Weighted Anderson clusters for the spin-½ Heisenberg ladder with unequal legs, and with ring exchange

Each cell n ∈ ℤ has spins aₙ and bₙ of length ½ (ħ = 1), and

H = Σₙ [aₙ·aₙ₊₁ + 0.75 bₙ·bₙ₊₁ + 1.5 aₙ·bₙ + 0.5 R(aₙ, bₙ, bₙ₊₁, aₙ₊₁)],

where R is the cyclic permutation of four spins plus its inverse. Bound the ground-state energy per cell, e, by sharing each coupling among its copies in a finite cluster, equally and then optimally.

Gaps come from the printed, rounded bounds.

If the translates of K add up to H, then e is at least K's lowest level. All bounds are verified and rounded outwards. On the consecutive sites a₁, b₁, a₂, b₂ (written a₁…b₂), equal shares give

K = a₁·a₂ + (3/4) (b₁·b₂ + a₁·b₁ + a₂·b₂) + (1/2) R(a₁, b₁, b₂, a₂).

For total spin 1, with a₁ + b₁ and a₁ + b₁ + a₂ of lengths (0, ½), (1, ½) or (1, 3/2), the matrix is [[−7/8, −17√3/48, 7√6/24], [−17√3/48, −5/12, 7√2/24], [7√6/24, 7√2/24, −25/48]]. The sectors of K begin at −(13 + 2√3)/16 ≈ −1.029 for total spin 0 (2 multiplets), −(15 + 10√2)/16 ≈ −1.8214 for 1 (3) and 1.8125 for 2 (1). So e ≥ −1.822.

On a₁…b₃, equal shares give

K = (1/2) (a₁·a₂ + a₂·a₃ + a₁·b₁ + a₂·b₂ + a₃·b₃) + (3/8) (b₁·b₂ + b₂·b₃) + (1/4) [R(a₁, b₁, b₂, a₂) + R(a₂, b₂, b₃, a₃)].

The sectors of K begin at −1.546 for total spin 0 (5 multiplets), −1.591 for 1 (9), −0.968 for 2 (5) and 1.8125 for 3 (1). So e ≥ −1.591.

The lowest multiplet has ⟨a₁·b₁⟩ = −0.58, ⟨a₂·b₂⟩ = −0.07 and ⟨a₃·b₃⟩ = −0.58. To first order, moving part of a positive coupling to a copy with a higher mean raises the level. Optimizing and rounding gives

K = 0.5 a₁·a₂ + 0.5 a₂·a₃ + 0.375 b₁·b₂ + 0.375 b₂·b₃ + 0.45 a₁·b₁ + 0.6 a₂·b₂ + 0.45 a₃·b₃ + 0.25 R(a₁, b₁, b₂, a₂) + 0.25 R(a₂, b₂, b₃, a₃).

The sectors of K begin at −1.551 for total spin 0, −1.543 for 1, −1.039 for 2 and 1.8125 for 3. So e ≥ −1.551. This cluster's −1.550 in the table below uses the shares before rounding.

Matrix-product states of bond dimension χ give e ≤ −1.227 (χ = 2), −1.334 (χ = 4), −1.377 (χ = 8), −1.389 (χ = 16), −1.394 (χ = 32) and −1.395 (χ = 48). For 12 of the 21 clusters tried, picked by their results, the table has the lower bound with equal shares, that level's total spin, and the bound with optimized shares. A gap is the distance to −1.395 as a fraction of that bound's depth below the infinite-temperature energy of 0.125.

cluster | spins | states | equal shares | total spin | gap | optimized | gap | time
a₁…b₂ | 4 | 16 | −1.822 | 1 | 28% | −1.822 | 28% | 0.01 s
a₁…a₃ | 5 | 32 | −1.880 | ½ | 32% | −1.815 | 28% | 0.01 s
a₁…b₃ | 6 | 64 | −1.591 | 1 | 13% | −1.550 | 10% | 0.02 s
a₁…a₄ | 7 | 128 | −1.632 | ½ | 16% | −1.541 | 9.6% | 0.03 s
a₁…b₄ | 8 | 256 | −1.620 | 0 | 15% | −1.527 | 8.7% | 0.1 s
a₁…a₅ | 9 | 512 | −1.597 | ½ | 13% | −1.514 | 7.8% | 0.2 s
a₁…b₅ | 10 | 1024 | −1.540 | 0 | 9.5% | −1.454 | 3.9% | 0.4 s
a₁…a₆ | 11 | 2048 | −1.541 | ½ | 9.6% | −1.454 | 3.9% | 0.8 s
a₁…b₆ | 12 | 4096 | −1.506 | 1 | 7.3% | −1.441 | 3.0% | 2 s
b₁…a₇ | 12 | 4096 | −1.558 | 0 | 11% | −1.454 | 3.9% | 2 s
a₁…a₇ | 13 | 8192 | −1.518 | ½ | 8.1% | −1.441 | 3.0% | 5 s
a₁…b₇ | 14 | 16384 | −1.486 | 1 | 6.0% | −1.426 | 2.0% | 5 s

So −1.426 ≤ e ≤ −1.395. The lower bound comes from the row a₁…b₇, by a separate certificate that is not printed. Optimized, a₁…b₅ already beats the −1.486 of 14 spins with equal shares. On a₁…b₅ optimizing gains 0.086. With the rest kept equal, reweighting aₙ·aₙ₊₁ alone recovers 0.7% of the unrounded gain; bₙ·bₙ₊₁ alone, 8%; aₙ·bₙ alone, 83%; R(aₙ, bₙ, bₙ₊₁, aₙ₊₁) alone, 2% (separate gains need not add up).

On a₁…b₇, the rounded shares below, listed from left to right, prove e ≥ −1.430. This cluster's −1.426 in the table above uses the shares before rounding. At the optimum, some state of the lowest level gives all copies of a term one mean. The means are uncertified.

term | copies' means at equal shares | new shares | common mean at the optimum | trial state
aₙ·aₙ₊₁ | −0.21, −0.21, −0.20, −0.20, −0.21, −0.21 | 0.08, 0.17, 0.25, 0.25, 0.17, 0.08 | −0.208 | −0.191
bₙ·bₙ₊₁ | −0.13, −0.18, −0.17, −0.17, −0.18, −0.13 | 0.06, 0.13, 0.19, 0.18, 0.13, 0.06 | −0.176 | −0.158
aₙ·bₙ | −0.54, −0.11, −0.38, −0.18, −0.38, −0.11, −0.54 | 0.05, 0.19, 0.32, 0.38, 0.32, 0.19, 0.05 | −0.254 | −0.264
R(aₙ, bₙ, bₙ₊₁, aₙ₊₁) | −1.41, −1.35, −1.34, −1.34, −1.35, −1.41 | 0.04, 0.08, 0.13, 0.13, 0.08, 0.04 | −1.410 | −1.380

Periodic rings have the uncertified energies per cell −1.3911 for 6 cells (above [−1.426, −1.395]), −1.3651 for 7 (above) and −1.4241 for 8 (inside).

With coupling J on R(aₙ, bₙ, bₙ₊₁, aₙ₊₁), the cluster a₁…b₃ has these rounded best shares. The upper bounds use χ ≤ 16.

J | equal-share bound | shares of aₙ·aₙ₊₁ | bₙ·bₙ₊₁ | aₙ·bₙ | R(aₙ, bₙ, bₙ₊₁, aₙ₊₁) | e ≥ | e ≤
0.25 | −1.273 | 0.5, 0.5 | 0.375, 0.375 | 0.4, 0.7, 0.4 | 0.125, 0.125 | −1.226 | −1.156
0.75 | −2.019 | 0.5, 0.5 | 0.375, 0.375 | 0.52, 0.46, 0.52 | 0.375, 0.375 | −2.018 | −1.759
1 | −2.509 | 0.5, 0.5 | 0.375, 0.375 | 0.52, 0.46, 0.52 | 0.5, 0.5 | −2.508 | −2.151
1.5 | −3.501 | 0.5, 0.5 | 0.375, 0.375 | 0.54, 0.42, 0.54 | 0.75, 0.75 | −3.500 | −2.955